Two-sided bounds on the π ionization energies of BH₂CHCHCHCH₂

C₄H₇B is the planar all-trans zigzag BH₂–CH–CH–CH–CH₂, numbered 1 to 5 in that order. Its chain bonds lie in the yz plane at ±30° to +y, with the even atoms towards +z, and all its angles are 120°. It has B1–C2 = 1.54, C2–C3 = 1.37, C3–C4 = 1.46, C4–C5 = 1.35, B–H = 1.19 and C–H = 1.09 Å. Ĥ is the Coulomb Hamiltonian of 4 π electrons (32 more are frozen) in 5 orbitals: π₁² π₂² of Hartree–Fock (RHF) in cc-pVDZ, and the 3 virtual π combinations closest to the STO-3G space. Its rounded integrals define a finite-basis problem, not the continuum one. Energies are in eV, with totals counted from E(RHF) = −180.192 Eh. The Fock levels are π₁ −12.20 (34% on C4), π₂ −8.96 (35% on C2), π₃ 3.87 (38% on B1), π₄ 7.91 (37% on B1) and π₅ 10.86. Percentages are uncertified weights of orbitals on atoms and, below, of vectors in excitations i → a of the RHF determinant (only the largest are listed).

ψ is the lowest of 50 ¹A′ states (in Cs). Bound the vertical ionization energies I₁ ≤ I₂ ≤ …, counted within each symmetry, to ²A″ states of C₄H₇B⁺ in the same orbitals, with trial spaces of up to n + 1 holes and n particles (1h, 2h1p, …) and sharp floors under higher levels. Bounds are rounded outwards. Widths are taken from the printed bounds; other table entries, intermediate steps and diagnostics use unrounded values.

As exceptions, the intervals for I + ε and comparisons between bounds come from the printed numbers. In the tables, the Ritz value θ₁ is an upper bound, and so is rounded up.

A converged Temple bound fixes ψ's energy at −1.3296. Counted from there, Ritz values θ_j are upper bounds on I_j. Let W be the Gram matrix of their residuals, with W₁₁ = σ₁². Let β_m be level m + 1, rounded down after an untimed diagonalization and proved by a Cholesky factorization, so that I_(m+1) ≥ β_m. If θ_m < β_m, the eigenvalues of the m×m matrix θ_j δ_jk − W_jk/√((β_m − θ_j)(β_m − θ_k)) are lower bounds on I₁ to I_m (Lehmann; Temple for m = 1).

²A″ has 40 states, beginning with 94% π₂ hole, 81% π₁ hole, 61% π₂² → π₃ and 28% π₂² → π₄, and β₁ = 11.94, β₂ = 15.22 and β₃ = 17.39. The bare π₂ hole has θ = 8.957 + 1.330, and 31% of its variance is from 2h1p terms; its largest part is 17% π₁ π₂ → π₃. At 2h1p, θ₁ = 9.818, θ₂ = 12.489, W₁₁ = 11.12, W₂₂ = 9.557 and |W₁₂| = 0.4053. Temple gives I₁ ≥ 9.818 − 11.12/(11.94 − 9.818) ≈ 4.57. For m = 2 the diagonal is 9.818 − 11.12/5.402 = 7.76 and 12.489 − 9.557/2.731 = 8.99, and the coupling 0.4053/√(5.402×2.731) = 0.106, so I₁ ≥ 7.74 and I₂ ≥ 8.99.
space | size | ms | θ₁ | σ₁ | I₁ ≥ (m = 1) | I₁ ≥ (m = 2) | I₁ ≥ (m = 3) | I₂ without β₁
1h | 2 | 0.5 | 10.29 | 4.24 | −0.61 | 1.68 | – | [6.65, 13.54]
2h1p | 14 | 0.5 | 9.82 | 3.34 | 4.57 | 7.74 | 8.29 | [8.99, 12.49]
3h2p | 32 | 0.9 | 9.316 | 0.389 | 9.257 | 9.289 | 9.296 | [11.912, 11.948]
At 2h1p, m = 3 is 3.4 times as tight as Temple.

The best bounds, including those from β, compare with Koopmans' theorem (ε is the Fock level, as rounded) as follows, for the distinct tabulated levels enclosed to within 2 eV:
state | largest part | I | width/I | Koopmans' −ε | I + ε
1 ²A″ | 94% π₂ hole | [9.296, 9.316] | 0.21% | 8.96 | [0.336, 0.356]
2 ²A″ | 81% π₁ hole | [11.94, 11.948] | 0.067% | 12.20 | [−0.260, −0.252]